Weighted clusters for the spin-1/2 ring-exchange model on a bond-depleted face-centred cubic lattice, J = (0.8, 1, 1), K = 0.05

Spins 1/2 sit on an infinite face-centred cubic lattice with 1/3 of its bonds removed. Its 3D cell has two sites (A1, A2), and A2(−1,1,0) is A2 shifted by (−1,1,0) cells. Each cell's eight bonds form three symmetry classes:
class 1, J₁ = 0.8: A1–A2, A1–A2(−1,1,0), A1–A2(1,0,1), A1–A2(0,1,1) (making sheets)
class 2, J₂ = 1: A1–A1(1,0,0), A2–A2(0,1,0) (making chains)
class 3, J₃ = 1: A1–A1(1,−1,0), A2–A2(1,−1,0) (making chains)
H = Σ J Sᵢ·Sⱼ + K Σ R counts each bond once, with K = 0.05 and ħ = 1. Each cell has a term R on the rings A1–A1(1,0,0)–A2(0,1,0)–A2 and A1–A1(1,0,0)–A2(1,1,1)–A2(1,0,1). It is the cyclic permutation of the four spins plus its inverse. Bound the ground-state energy per site, e.

Bounds are rounded outwards (lower ones down, upper ones up). Unless stated otherwise, gaps and percentages come from the printed numbers.

Let c₁, c₂, c₃ be the means of ⟨S·S⟩ over each class and r that of ⟨R⟩ over the rings. Then e = 1.6 c₁ + c₂ + c₃ + 0.05 r. One bond has S·S = −3/4, 1/4 at total spin 0, 1, with levels −0.6, 0.2 in class 1; −0.75, 0.25 in classes 2 and 3. R lies between −2 and 2. Term by term, e ≥ −2 × 0.6 − 2 × 0.75 − 0.1 = −2.8000.

Any state bounds e from above. These repeat a unit along the given cell vectors, perhaps with commuting or disjoint gates on top, so that interval arithmetic can evaluate them on the infinite lattice.
optimized unit | repeated by | e ≤
eight unentangled spins | (2,0,0) (1,0,1) (0,2,0) | −0.5 + 10⁻⁶
one 8-site cluster | (2,0,0) (1,−1,1) (0,2,0) | −0.5987
one 8-site cluster joined by two 4-site gates | (2,0,0) (1,−1,1) (0,2,0) | −0.6670

For Anderson's cluster bound, spread one cell's total couplings, 3.2 for c₁, 2 for c₂, 2 for c₃ and 0.1 for r, over the matching terms in a cluster, to make an operator W. Averaged over its symmetry copies, ⟨W⟩ = 2e in the ground state, so e ≥ λ/2 for its lowest eigenvalue λ. The weights can be tuned, and other terms added with weights that cancel over equivalent places, since neither changes that average. These are four of 34 clusters tried with tuned weights, each the best trade-off of bound and simplicity in its size range, except III, picked as a weaker contrast:
I, a square with four of its 20 neighbours: A1, A2, A2(0,1,0), A1(1,0,0), A2(1,0,0), A1(1,−1,0), A1(−1,0,0), A2(0,2,0)
II, a square with six of its 20 neighbours: A1, A2, A2(0,1,0), A1(1,0,0), A2(1,0,0), A1(1,−1,0), A2(1,−1,0), A1(2,−1,0), A1(0,1,0), A2(−1,1,0)
III, a square with eight of its 20 neighbours: A1, A1(1,0,0), A1(0,1,0), A1(−1,1,0), A2(0,1,0), A2(0,1,1), A2(−1,1,0), A2(1,1,1), A2(1,0,1), A2(−1,2,0), A2, A2(0,2,1)
IV, A1 with its eight neighbours and four further sites: A1, A1(1,−1,0), A1(−1,1,0), A2(−1,1,0), A2(1,0,1), A2, A2(0,1,1), A1(1,0,0), A1(−1,0,0), A1(0,1,0), A1(0,−1,0), A2(0,1,0), A2(0,0,1)

The table has certified lower bounds on e, with the number of free weights in brackets. The gap is from a row's best bound to the best trial state's energy, relative to 0.6795, that state's depth below the infinite-temperature energy 0.0125.
cluster | sites | bonds by class | equal weights | tuned weights | added pair terms | added four-site terms | gap | seconds
I | 8 | 4+4+2 | −1.0593 | −0.9656 (2) | −0.9613 (4) | none free | 43% | 0.2
II | 10 | 8+4+6 | −1.0108 | −0.9164 (7) | −0.9002 (13) | −0.8918 (43) | 33% | 0.9
III | 12 | 12+6+6 | −1.0485 | −0.9957 (10) | −0.9913 (18) | not run | 48% | 1
IV | 13 | 12+6+6 | −0.9889 | −0.8290 (9) | −0.7922 (20) | not run | 18% | 2
On IV, tuned weights close 50% of the gap from −0.9889 and added pair terms 11%. The 10 sites of II beat the 12 of III by 0.0995.

Number the sites of IV from 1 to 13. Each row's terms share its weight evenly.
for | terms | equal weight | mean in a ground state of that W | tuned weight
c₁ | 1–4, 1–5 | 8/15 | 0.043 | 0.973
c₁ | 1–6, 1–7 | 8/15 | −0.091 | 1.096
c₁ | 2–5, 3–4 | 8/15 | −0.289 | 0.412
c₁ | 2–6, 3–7 | 8/15 | −0.117 | 0.44
c₁ | 8–12, 9–13 | 8/15 | −0.332 | 0.107
c₁ | 10–12, 11–13 | 8/15 | 0.094 | 0.172
c₂ | 1–8, 1–9 | 2/3 | −0.289 | 1.599
c₂ | 2–11, 3–10 | 2/3 | −0.522 | 0.196
c₂ | 6–12, 7–13 | 2/3 | −0.316 | 0.205
c₃ | 1–2, 1–3 | 2/3 | −0.224 | 1.658
c₃ | 4–6, 5–7 | 2/3 | −0.546 | 0.229
c₃ | 8–10, 9–11 | 2/3 | −0.406 | 0.113
r | 1–8–12–6, 9–1–7–13 | 0.1 | −0.735 | 0.1
Equal weights let c₁ be −0.332 on 8–12 but 0.094 on the equivalent 10–12. Tuning gives these two terms the weights 0.054 and 0.086, and both means become −0.110 in a mixture of the tuned W's lowest states. For total Sᶻ = 1/2, 3/2, 5/2, 7/2, 9/2, W's lowest levels are −1.6581, −1.6581, −1.6406, −1.5801, −1.4204, and no other sector goes below the least of them. With these rounded weights, interval Cholesky factorization proves W ≥ −1.6581, so e ≥ −0.8291. The table's −0.8290 comes from a separate certificate, with the weights tuned to seven decimals.

That optimum still tells apart operators that the lattice makes equivalent. Added terms equalize the sets (a), (b) and (c) in turn, each the best of up to four tried, using six of the eleven further free weights.
set | added terms | mean just before its turn | weight
(a) | S·S on 2–12, 3–13 | −0.002 | 0.06
(a) | S·S on 2–13, 3–12 | −0.087 | −0.17
(a) | S·S on 4–11, 5–10 | −0.152 | −0.11
(a) | S·S on 6–9, 7–8 | 0.087 | 0.22
(b) | S·S on 1–10, 1–11 | 0.202 | −0.12
(b) | S·S on 2–8, 3–9 | 0.184 | 0.4
(b) | S·S on 4–12, 5–13 | 0.046 | −0.28
(c) | S·S on 4–10, 5–11 | −0.047 | −0.2
(c) | S·S on 6–8, 7–9 | 0.089 | 0.2
The 13 earlier weights are now 1.01, 1.28, 0.27, 0.38, 0.17, 0.09, 1.78, 0.05, 0.17, 1.77, 0.15, 0.08, 0.1. With this rounding, W ≥ −1.5967, so e ≥ −0.7984, a gain of 0.0307. With unrounded weights, the three steps bring 61%, 16% and 23% of the gain. The table's −0.7922 comes from a separate certificate, with all 20 free weights tuned to seven decimals.

The best lower bound is the table's entry for IV with added pair terms, whose certificate isn't printed. So −0.7922 ≤ e ≤ −0.6670, which is 0.1670 to 0.2922 below the unentangled state's −0.5. Diagonalizing 20 sites with periods (3,−2,1) (2,1,0) (1,−1,−1) gives an uncertified −0.7045.
uncertified mean | optimum of cluster IV | best trial state | difference × coefficient in e
c₁ | −0.0758 | −0.0138 | 0.0992
c₂ | −0.3371 | −0.3240 | 0.0131
c₃ | −0.3201 | −0.3235 | −0.0034
r | −0.2726 | 0.0500 | 0.0161
The last column adds up to 0.1250, which differs from cluster IV's gap of 0.1252 owing to rounding.

Retuning cluster IV, without added terms, at other values of K gives these bounds, beside its uncertified means:
K | e ≥ | c₁ | c₂ | c₃ | r
−0.55 | −1.4221 | −0.12 | −0.18 | −0.17 | 1.60
−0.35 | −1.1283 | −0.13 | −0.29 | −0.17 | 1.30
−0.15 | −0.9138 | −0.13 | −0.37 | −0.21 | 0.80
0.25 | −0.9716 | −0.14 | −0.26 | −0.20 | −1.12
0.45 | −1.2229 | −0.15 | −0.23 | −0.16 | −1.33
0.85 | −1.7780 | −0.15 | −0.21 | −0.12 | −1.42
Used as a trial state at another K, the original ground state has energy e + (r)(K − 0.05), which can't be below that row's bound. Since e ≤ −0.6670, K = 0.85 gives r ≥ (−1.7780 + 0.6670)/0.8 ≥ −1.389 and K = −0.35 gives r ≤ (−1.1283 + 0.6670)/(−0.4) ≤ 1.154.